Is Seidl's plan optimal for five electrons with a softened Coulomb repulsion?

On a continuous line, the unit cells from x = 0 to 11 have constant densities ρ = A 0.1, B 0.1, C 0.2, D 0.2, E 0.3, F 0.4, G 0.5, H 0.6, J 0.8, K 0.9, L 0.9. Pairs at distance d repel with w = 1/√(d² + 4). V is the least mean repulsion of any plan, a joint distribution of the 5 positions with density ρ.

Bounds on V are rounded outwards (lower ones down, upper ones up), and percentages come from the printed numbers. Numbers after “at least” are rounded down, and those after “within” up, as is the constant κ.

With ∫xρ = 37.5 and ∫x²ρ ≈ 315.67, the mean d² of a pair is at most (1/2)(315.67 − 1406.25/5) ≈ 17.2, which would need a fixed centre of mass. As w is falling and convex in d², V ≥ 2.171.

The running totals of ρ are 0.1, 0.2, 0.4, 0.6, 0.9, 1.3, 1.8, 2.4, 3.2, 4.1, 5. Seidl's plan puts particles where they reach t, t + 1, t + 2, t + 3 and t + 4, for t uniform in (0, 1), moving linearly through
t | positions | repulsion, at the unrounded positions
0 | 0, 5.25, 7.33, 8.75, 9.89 | 2.463
0.1 | 1, 5.5, 7.5, 8.88, 10 | 2.553
0.2 | 2, 5.75, 7.67, 9, 10.11 | 2.660
0.3 | 2.5, 6, 7.83, 9.11, 10.22 | 2.726
0.4 | 3, 6.2, 8, 9.22, 10.33 | 2.790
0.6 | 4, 6.6, 8.25, 9.44, 10.56 | 2.929
0.8 | 4.67, 7, 8.5, 9.67, 10.78 | 3.031
0.9 | 5, 7.17, 8.63, 9.78, 10.89 | 3.081
1 | 5.25, 7.33, 8.75, 9.89, 11 | 3.116
Integrating over t gives V ≤ 2.8388760. The plan would be optimal if w were convex in d, but w is concave below d ≈ 1.41. The tangent at d = 2.55 stays under w down to 0, and using it on that stretch makes w convex and gives V ≥ 2.7904302. The two differ because neighbours come within 1.12.

A plan on cell centres becomes a continuous one, with the same distances, when all particles slide together across their cells. This one gives V ≤ 2.866:
probability | cells | d | repulsion, rounded
0.1 | AFHKK | 5, 7, 9, 9, 2, 4, 4, 2, 2, 0 | 2.548
0.1 | BFJJL | 4, 7, 7, 9, 3, 3, 5, 0, 2, 2 | 2.554
0.1 | CFJJL | 3, 6, 6, 8, 3, 3, 5, 0, 2, 2 | 2.662
0.1 | CGHKL | 4, 5, 7, 8, 1, 3, 4, 2, 3, 1 | 2.694
0.2 | DGJKL | 3, 5, 6, 7, 2, 3, 4, 1, 2, 1 | 2.861
0.1 | EGJKL | 2, 4, 5, 6, 2, 3, 4, 1, 2, 1 | 3.023
0.2 | EHHKL | 3, 3, 5, 6, 0, 2, 3, 2, 3, 1 | 3.108
0.1 | FGJKL | 1, 3, 4, 5, 2, 3, 4, 1, 2, 1 | 3.236

For a lower bound, take any plan and round each coordinate up or down at random, independently and without bias, to a mesh of spacing h. That adds a variance of h²/6 on average, so if w″ ≤ κ the repulsion rises by at most κh²/6 for each pair, or 5κh²/3 in all. Here w″ peaks at d² = 6, and κ = 0.0253 suffices. Whatever the plan, each cell's weight goes equally to its ends, giving node occupations m. So for any potential u on the nodes, the rounded plan costs at least the mesh bound, Σmu + min(repulsion − Σu), minimized over all their configurations. For h = 1, with an optimal u rounded:
x = 0, 1, 2, 3, 4, 5, 6, 7, 8, 9, 10, 11: m = 0.05, 0.1, 0.15, 0.2, 0.25, 0.35, 0.45, 0.55, 0.7, 0.85, 0.9, 0.45; u = 0, 0.082, 0.169, 0.284, 0.44, 0.625, 0.772, 0.897, 0.953, 0.947, 0.835, 0.614
Rounded down, Σmu is 3.7597 and the minimum is −0.9338, with particles at 4, 7, 8, 10 and 10.

Finer meshes, with upper bounds from sliding plans across cells of side h (the best of which stands for V in gap/V), give
h | nodes | mesh bound | 5κh²/3, rounded up | V ≥ | V ≤ | gap/V | time
1 | 12 | 2.825 | 0.043 | 2.782 | 2.866 | 3.0% | 0.05 s
1/2 | 23 | 2.8329 | 0.0106 | 2.8223 | 2.8451 | 0.80% | 0.2 s
1/4 | 45 | 2.83652 | 0.00264 | 2.83388 | 2.83877 | 0.17% | 3 s

In the finest mesh plan, particles can coincide, and the centre of mass has variance 0.32, against 0.38 in Seidl's. A particle's mean distance to its nearest neighbour, by its cell, is (uncertified)
cell | A | B | C | D | E | F | G | H | J | K | L
Seidl's plan | 4.88 | 4.12 | 3.49 | 2.90 | 2.39 | 2.00 | 1.68 | 1.37 | 1.17 | 1.11 | 1.11
mesh plan | 4.88 | 4.12 | 3.50 | 2.91 | 2.42 | 2.02 | 1.76 | 1.31 | 0.94 | 0.82 | 1.22

The best of these bounds are 2.83388 ≤ V ≤ 2.83877, so Seidl's plan is too high by at least 0.0037%. Changing the range in w = 1/√(d² + s), and taking the better of the mesh h = 1/4 and the bounds from Seidl's plan:
s | V ≥ | V ≤ | Seidl's plan | which is
0.25 | 3.9952 | 3.9953 | 3.9953 | optimal, as the tangent at d = 0.64 leaves w unchanged at all its distances
1 | 3.5939 | 3.5974 | 3.5974 | within 0.098%, but not proved optimal
9 | 2.2953 | 2.2975 | 2.3014 | too high by at least 0.16%
36 | 1.42745 | 1.42794 | 1.43256 | too high by at least 0.32%